The best order of 6 unequal inverse-square repellers in a linear harmonic trap

6 classical particles move on the x axis: 2 of kind A (charge q = 2, trap energy x²) and 4 of kind B (charge q = 9, trap energy 4.5x²). A pair at distance r adds qq′/r². Find the order in the ground state, and enclose its energy E₀.

Bounds, including the cost of other orders, are rounded outwards (lower ones down, upper ones up), and the closest rival's energy down and its slack up. Percentages come from the printed bounds.

Clusters first. Write each trap energy as kx²/2. The k total 40, so Lagrange's identity bounds the trap energy below by Σ_pairs kk′r²/80, and each pair can be minimized alone.
pair | number | energy | best r | minimum
AA | 1 | (1/20)r² + 4/r² | 2.991 | 0.8944
AB | 8 | (9/40)r² + 18/r² | 2.991 | 4.0249
BB | 6 | (81/80)r² + 81/r² | 2.991 | 18.1122
So E₀ ≥ 141.76. The sum of a triple's three such pair energies has the minimum (certified as below) ABA 9.808 (×4), ABB 29.402 (×12), BBB 66.548 (×4). Each pair lies in 4 triples, and dividing the total by 4 gives E₀ ≥ 164.56. The 15 clusters of 4, divided by 6, give 184.59. The 6 clusters of 5, divided by 4, give 202.62.

In a fixed order each pair energy is convex in x′ − x, so it lies above its tangent at trial positions, a constant force 2qq′/r³. The particles then decouple. With G the net force on one from the others, minimizing kx²/2 − Gx gives E ≥ E_trial − Σ (kx − G)²/(2k) for that whole order. Take ABBBBA at −4.37, −2.68, −0.86, 0.86, 2.68, 4.37. For each later particle, a row gives the distance, the pair energy and the force on that particle.
A₁ | 1.69, 6.302, 7.458 | 3.51, 1.461, 0.832 | 5.23, 0.658, 0.252 | 7.05, 0.362, 0.103 | 8.74, 0.052, 0.012
B₂ | 1.82, 24.454, 26.872 | 3.54, 6.464, 3.652 | 5.36, 2.819, 1.052 | 7.05, 0.362, 0.103
B₃ | 1.72, 27.38, 31.837 | 3.54, 6.464, 3.652 | 5.23, 0.658, 0.252
B₄ | 1.82, 24.454, 26.872 | 3.51, 1.461, 0.832
B₅ | 1.69, 6.302, 7.458
particle | G | kx | slack
A₁ | −8.657 | −8.74 | 0.0017
B₂ | −24.221 | −24.12 | 0.00057
B₃ | −8.037 | −7.74 | 0.0049
B₄ | 8.037 | 7.74 | 0.0049
B₅ | 24.221 | 24.12 | 0.00057
A₆ | 8.657 | 8.74 | 0.0017
The rows' pair energies sum to 8.835 + 34.099 + 34.502 + 25.915 + 6.302, and the trap adds 109.492. The minimum for ABBBBA is therefore in [219.130, 219.145].

trial for ABBBBA | lower | upper | gap/E₀
equal spacing 1.7 from −4.25, matched to the equilibrium | 210.8 | 220.2 | 4.3%
equilibrium rounded to 0.1 | 216.2 | 219.4 | 1.5%
equilibrium rounded to 0.01 | 219.130 | 219.145 | 0.0068%
equilibrium rounded to 0.001 | 219.14342 | 219.14363 | 9.6×10⁻⁵%
Measured from the final upper bound, the cluster bounds leave 35%, 25%, 16% and 7.5%.

The closest rival, AABBBB, taken at −4.71, −3.63, −2.2, −0.43, 1.3, 3.19, has the unbalanced forces 0.095, −0.213, 0.36, −0.061, −0.163, −0.078, so it can't go below its energy less its slack, 222.290 − 0.023 = 222.267. Certifying all 9 orders (up to reflection) at their equilibria, in interval arithmetic, took under 0.01 s.
rank | order | spacings | E, at least
1 | ABBBBA | 1.68, 1.82, 1.72, 1.82, 1.68 | 219.14361
2 | AABBBB | 1.08, 1.43, 1.77, 1.73, 1.89 | 222.28
3 | ABBBAB | 1.68, 1.81, 1.71, 1.23, 1.29 | 225.95
4 | ABABBB | 1.66, 1.24, 1.20, 1.71, 1.88 | 226.80
5 | ABBABB | 1.68, 1.80, 1.17, 1.17, 1.86 | 227.94
6 | BABBAB | 1.28, 1.23, 1.69, 1.23, 1.28 | 232.84
7 | BABABB | 1.28, 1.22, 1.16, 1.16, 1.86 | 234.98
8 | BAABBB | 1.23, 0.76, 1.15, 1.70, 1.88 | 235.50
9 | BBAABB | 1.84, 1.12, 0.72, 1.12, 1.84 | 238.95
The first equilibrium's energy is at most 219.14362. So 219.14361 ≤ E₀ ≤ 219.14362, and the ground state is ABBBBA. Any inequivalent order costs at least 3.1 more, about 1.4% of E₀.